How much do the electrons of Ra²⁺ repel?

The radium ion Ra²⁺ has 86 electrons and a fixed nucleus, with H = Σᵢ(−½∇ᵢ² − 88/rᵢ) + W (continuum, nonrelativistic, atomic units), where W sums 1/rᵢⱼ over 3655 pairs. Bound ⟨W⟩ and ⟨Σ1/rᵢ⟩ in an exact ground state, of energy E.

Bounds are rounded outwards (lower ones down, upper ones up). The gap and percentages come from the printed numbers.

The Hartree–Fock determinant [Xe] 4f¹⁴ 5d¹⁰ 6s² 6p⁶ ¹S gives E ≤ −23093. So for any number t, a lower bound L on H + tW gives, in the ground state, t⟨W⟩ ≥ L − E ≥ L + 23093. Smearing the 86 electrons to Gaussians of width s lowers their repulsion, and their difference from a screening charge (charges q shaped like exp(−r²/a²)) has a positive Coulomb energy. Dropping that square gives Onsager's inequality W ≥ Σᵢu(rᵢ) − D, with u(r) = maxₛ[Σq erf(r/√(a² + s²))/r − 1/(√(2π)s)] and D = ΣΣqq′/√(π(a² + a′²)). That leaves independent electrons, whose lowest levels we add up. At t = 0, (q, a) = (4, 0.025), (15.7, 0.092), (37.7, 0.29), (27.1, 0.93) gives D ≤ 8946.12 (the unrounded sum of self-energies near 255, 1069, 1955, 315 and cross terms near 743, 585, 131, 2195, 514, 1183). At a few radii, with one term for each Gaussian and the smeared electron's self-energy last, adding the terms as rounded:

r | best s | u(r) | screened charge 88 − ru
0.01 | 0.012 | 156 + 190 + 147 + 33 − 33 = 493 | 83.1
0.03 | 0.017 | 112 + 183 + 146 + 33 − 23 = 451 | 74.5
0.1 | 0.036 | 39.9 + 133.1 + 140.1 + 32.7 − 11.1 = 334.7 | 54.5
0.3 | 0.085 | 13.3 + 52.3 + 105.5 + 31.7 − 4.7 = 198.1 | 28.6
1 | 0.31 | 4.00 + 15.70 + 37.67 + 23.06 − 1.29 = 79.14 | 8.9
3 | 1.2 | 1.33 + 5.23 + 12.56 + 8.99 − 0.33 = 27.78 | 4.7

Lower bounds on the filled levels of −½∇² − 88/r + u are 1s² −3394.46, 2s² −587.76, 2p⁶ −569.35, 3s² −147.62, 3p⁶ −138.33, 3d¹⁰ −120.57, 4s² −37.18, 4p⁶ −32.89, 4d¹⁰ −24.82, 4f¹⁴ −13.68, 5s² −8.68, 5p⁶ −7.04, 5d¹⁰ −4.17, 6s² −2.11, 6p⁶ −1.68, so E ≥ −14538.48 − 8946.12 ≥ −23485. That gap, 392 or 1.7% of the upper bound's size, gets divided by t, so t can't be small, while a large t distorts the atom.

The ground state's kinetic energy is |E| (virial theorem), so rescaling it gives the sharper 2|E| − t⟨W⟩ ≤ 2√(|E||L|). As |E| − √(|E||L|) grows with |E| here, 23093 may stand for |E|. The table shows both versions.

t | L | ⟨W⟩, plain | ⟨W⟩, rescaled
−1 | −35003 | ≤ 11910 | ≤ 10677
−0.7 | −30963 | ≤ 11243 | ≤ 10421
−0.5 | −28535 | ≤ 10884 | ≤ 10309
−0.3 | −26330 | ≤ 10790 | ≤ 10437
−0.2 | −25315 | ≤ 11110 | ≤ 10855
−0.15 | −24831 | ≤ 11587 | ≤ 11377
−0.07 | −24091 | ≤ 14258 | ≤ 14107
0.07 | −22915 | ≥ 2542 | ≥ 2547
0.15 | −22313 | ≥ 5200 | ≥ 5244
0.2 | −21964 | ≥ 5645 | ≥ 5715
0.3 | −21325 | ≥ 5893 | ≥ 6010
0.5 | −20254 | ≥ 5678 | ≥ 5864
0.7 | −19418 | ≥ 5250 | ≥ 5477

At t = −0.5, with u and D multiplied by 0.5, (q, a) = (2.7, 0.02), (10.1, 0.065), (30.4, 0.17), (42.6, 0.42) gives 0.5D ≤ 6118.64 (the unrounded sum of self-energies near 72.7, 313, 1084, 862 and cross terms near 226, 271, 154, 952, 571, 1613) and, per electron, the lower bounds 1s² −3592.24, 2s² −741.26, 2p⁶ −730.99, 3s² −259.01, 3p⁶ −253.18, 3d¹⁰ −242.03, 4s² −116.87, 4p⁶ −113.67, 4d¹⁰ −107.56, 4f¹⁴ −98.97, 5s² −64.00, 5p⁶ −62.28, 5d¹⁰ −59.03, 5f⁸ −54.62, so H + tW ≥ −22416.22 − 6118.64 ≥ −28535. Hence ⟨W⟩ ≤ 2(23093 − √(23093 × 28535))/(−0.5) ≤ 10309.

At t = 0.3, with u and D multiplied by 1.3, (q, a) = (4.2, 0.026), (16.6, 0.1), (32.7, 0.34), (15.5, 1.1) gives 1.3D ≤ 8426.99 (the unrounded sum of self-energies near 352, 1429, 1631, 113 and cross terms near 990, 591, 86.8, 2247, 342, 646) and, per electron, the lower bounds 1s² −3323.94, 2s² −540.12, 2p⁶ −517.73, 3s² −120.54, 3p⁶ −109.90, 3d¹⁰ −89.57, 4s² −22.53, 4p⁶ −18.17, 4d¹⁰ −10.20, 5s² −2.07, 5p⁶ −0.87, 4f¹⁴ −0.10, 18 at the edge of the continuum −0.01, so H + tW ≥ −12897.70 − 8426.99 ≥ −21325. Hence ⟨W⟩ ≥ 2(23093 − √(23093 × 21325))/0.3 ≥ 6010.

So 6010 ≤ ⟨W⟩ ≤ 10309, around the determinant's 8607. The width is 50% of that value and 11 times the energy gap, and rescaling removed 12% of the plain interval. The virial theorem also gives 88⟨Σ1/rᵢ⟩ = ⟨W⟩ + 2|E|, so ⟨Σ1/rᵢ⟩ is between (6010 + 46186)/88 ≥ 593 and (10309 + 46970)/88 ≤ 651. The determinant has 2 × 87.4 + 2 × 20.7 + 6 × 20.7 + 2 × 8.1 + 6 × 8.1 + 10 × 8.0 + 2 × 3.6 + 6 × 3.6 + 10 × 3.4 + 14 × 3.1 + 2 × 1.6 + 6 × 1.5 + 10 × 1.3 + 2 × 0.7 + 6 × 0.6 ≈ 622, subshell by subshell. The ratio of repulsion to nuclear attraction, ⟨W⟩/(⟨W⟩ + 2|E|), lies between 0.113 and 0.183.